A moment bootstrap for the Hubbard model on the honeycomb lattice with second-neighbour bonds at n = 1

Spin-½ electrons move on an infinite two-dimensional lattice with sites A and B in each cell. Each cell's bonds, with the far end's cell offset in brackets, are of two types:
  α (first neighbours): A–B, B–A(1,0), B–A(0,1), with t = 1
  β (second neighbours): A–A(1,0), B–B(1,0), A–A(0,1), B–B(0,1), A–A(1,−1), B–B(1,−1), with t = −0.5
Each site has nine bonds.

  H = −Σ_bonds t T_ij + Σ_sites U d_i,

with T_ij = Σ_σ (c†_iσ c_jσ + h.c.), n_i = n_i↑ + n_i↓ and d_i = n_i↑ n_i↓. Here U = 2. There is n = 1 electron per site, and e is the ground-state energy per site. Which families of operators raise the lower bound on e most?

Bounds on e are rounded outwards (lower ones down, upper ones up). Gaps and percentages come from the rounded bounds.

For any operators O_a, the matrix ⟨O_a† O_b⟩ is positive semidefinite. The expectation values (moments) of a ground state averaged over the symmetries of H obey this. So the least energy of all symmetric moments that do, and that have the given density, is a lower bound, which a sum of squares certifies. Sites are named by position, so B10 is site B of cell (1,0). The equation of motion
  [c↑(A11), H] = 0.5 [c↑(A01) + c↑(A02) + c↑(A10) + c↑(A12) + c↑(A20) + c↑(A21)] − [c↑(B01) + c↑(B10) + c↑(B11)] + 2 n↓(A11) c↑(A11)
suggests which O to try.

Positive density matrices on single bonds, kept throughout, give e ≥ −5.5208. At that optimum the amplitudes g = ⟨c†_i↑ c_j↑⟩ around a site have Σg² = 9 × 0.49827² ≈ 2.234, above Pauli's limit ⟨n↑⟩(1 − ⟨n↑⟩) = 0.500 × 0.500 ≈ 0.250. Operators are taken from windows: those of radius 0 to 2, counted in bonds, around the sites A00 B00 A01 A10 hold 4, 19 and 46 sites. Taking as O every c_i and c†_i in the largest window gives −1.6221. That optimum has Σg² = 3 × 0.183² + 6 × 0.093² ≈ 0.152. The site is empty, spin up, spin down or doubly occupied with probabilities 0.017, 0.483, 0.483 and 0.017, for which Cauchy–Schwarz allows 0.483(√0.017 + √0.017)² ≈ 0.033, so no state has these moments. Adding b_iσ = (2n_i,−σ − 1)c_iσ gives −1.2773. With windows of radius 0, 1 and 2 this bound is −1.7840, −1.3239 and −1.2773.

Upper bounds come from trial states. Uncorrelated sites, filled at random so as to minimize just the on-site terms, have energy 0. A Hartree–Fock state with no appreciable local spins and about equal densities on all sites gives e ≤ −1.1308. Separate strips holding 13/18 of the bonds, in matrix-product states of bond dimension 50, give e ≤ −0.9812. A gap is the distance from a lower bound to −1.1308, relative to the energy 1.1308 gained over the uncorrelated sites.

Each round now tries every remaining family and keeps the best. One-site operators fill the window of radius 1, and the others that of radius 0, which has 6 bonds. Here a pair i, j is a bond; a triple i, j, k is any three connected sites; ñ_i = n_i − 1; S is the spin. Adjoints and all spin components are included. The 4-site ρ is the density matrix of the sites A00 B00 A01 A10. A ground state also has ⟨[H, O]⟩ = 0, which is tried for number-conserving O of low degree whose equation needs no new moments. Each entry is the rise of the rounded lower bound, in percent of the distance 0.1465 from −1.2773 to the upper bound, and 0 stands for anything under 0.05.
family | new moments at first | round 1 | round 2 | round 3 | round 4 | round 5
{n_i, n_i², S_i, c†_i c_j} | 90 | 0 | 0 | 0 | 0 | 0
{c_i c_i, c_i c_j} | 32 | 0 | 0 | 0 | 0 | 0
ñ_i c_j | 147 | 1.8 | 0.4 | kept | kept | kept
S_i c_j | 148 | 10.9 | kept | kept | kept | kept
c†_i c_j c_j | 151 | 0.2 | 0.1 | 1.1 | kept | kept
{c†_i b_j, b†_i b_j} | 48 | 0 | 0 | 0 | 0 | 0
c†_i c_j c_k | 374 | 0 | 0.1 | 0.6 | 1.4 | kept
ñ_i ñ_j c_k | 219 | 0 | 0 | 0 | 0 | 0
c_i c_j c_k | 18 | 0 | 0 | 0 | 0 | 0
4-site ρ | 190 | 0.5 | 0.1 | 0.2 | 0.5 | 0.1
⟨[H, O]⟩ = 0 | 0 | 0.3 | 0.1 | 0.1 | 0.5 | 0.5
Once ñ_i c_j is in, the gain from c†_i c_j c_j grows from 0.1% to 1.1%. Once c†_i c_j c_j is in, the gain from c†_i c_j c_k grows from 0.6% to 1.4%. Most of what ñ_i c_j offered in round 1 is also supplied by S_i c_j.

In the ladder each row adds to those above it. The last columns are some uncertified means at one optimum. Sums and limits use their unrounded values.
added | moments | largest matrix | seconds for this solve alone | lower bound | gap | d_i | T_ij on α | T_ij on β | S_i·S_j on α | S_i·S_j on β | Σg² | its Cauchy–Schwarz limit
bonds only | 18 | 4 | <0.1 | −5.5208 | 388% | 0.229 | 1.993 | −1.993 | −0.406 | −0.406 | 2.234 | 0.248
c_i | 42 | 46 | <0.1 | −1.6221 | 43% | 0.017 | 0.731 | −0.373 | −0.724 | −0.517 | 0.152 | 0.033
b_i | 96 | 92 | 0.3 | −1.2773 | 13% | 0.146 | 0.767 | −0.279 | −0.329 | −0.194 | 0.139 | 0.206
S_i c_j | 244 | 104 | 0.5 | −1.2614 | 12% | 0.163 | 0.748 | −0.310 | −0.096 | 0.007 | 0.141 | 0.219
ñ_i c_j | 391 | 116 | 0.8 | −1.2608 | 11% | 0.163 | 0.749 | −0.309 | −0.096 | −0.005 | 0.141 | 0.220
c†_i c_j c_j | 540 | 128 | 1 | −1.2592 | 11% | 0.164 | 0.745 | −0.313 | −0.093 | −0.008 | 0.141 | 0.220
c†_i c_j c_k | 881 | 152 | 4 | −1.2572 | 11% | 0.165 | 0.739 | −0.320 | −0.091 | −0.019 | 0.141 | 0.221
⟨[H, O]⟩ = 0 | 881 | 152 | 4 | −1.2565 | 11% | 0.164 | 0.739 | −0.317 | −0.094 | −0.019 | 0.140 | 0.221
all the others at once | 1370 | 164 | 7 | −1.2563 | 11% | 0.165 | 0.740 | −0.318 | −0.093 | −0.020 | 0.140 | 0.221
A spin with nine neighbours has Σ_j S_i·S_j ≥ −2.75. In the row 'b_i', a site holds a spin with probability 0.709, which allows −1.950, yet the sum is −2.151. The later rows respect this to 0.01.

From the bound −1.2565 after round 5, leaving out c_i costs 0.3961; b_i costs 0.1351; S_i c_j costs 0.0142; ñ_i c_j costs 0.0039; c†_i c_j c_j costs 0.0033; c†_i c_j c_k costs 0.0020; ⟨[H, O]⟩ = 0 costs 0.0007.

The gap 0.1255 of the best bound splits among the terms of H by the difference of their uncertified means:
term | coefficient per site | mean in the bound | in the best trial state | part of the gap
d_i | 2 | 0.1648 | 0.2500 | 0.1704
T_ij on α bonds | −1.5 | 0.7396 | 0.8475 | −0.1619
T_ij on β bonds | 1.5 | −0.3177 | −0.2397 | 0.1170

Result: −1.2563 ≤ e ≤ −1.1308, a gap of 11%.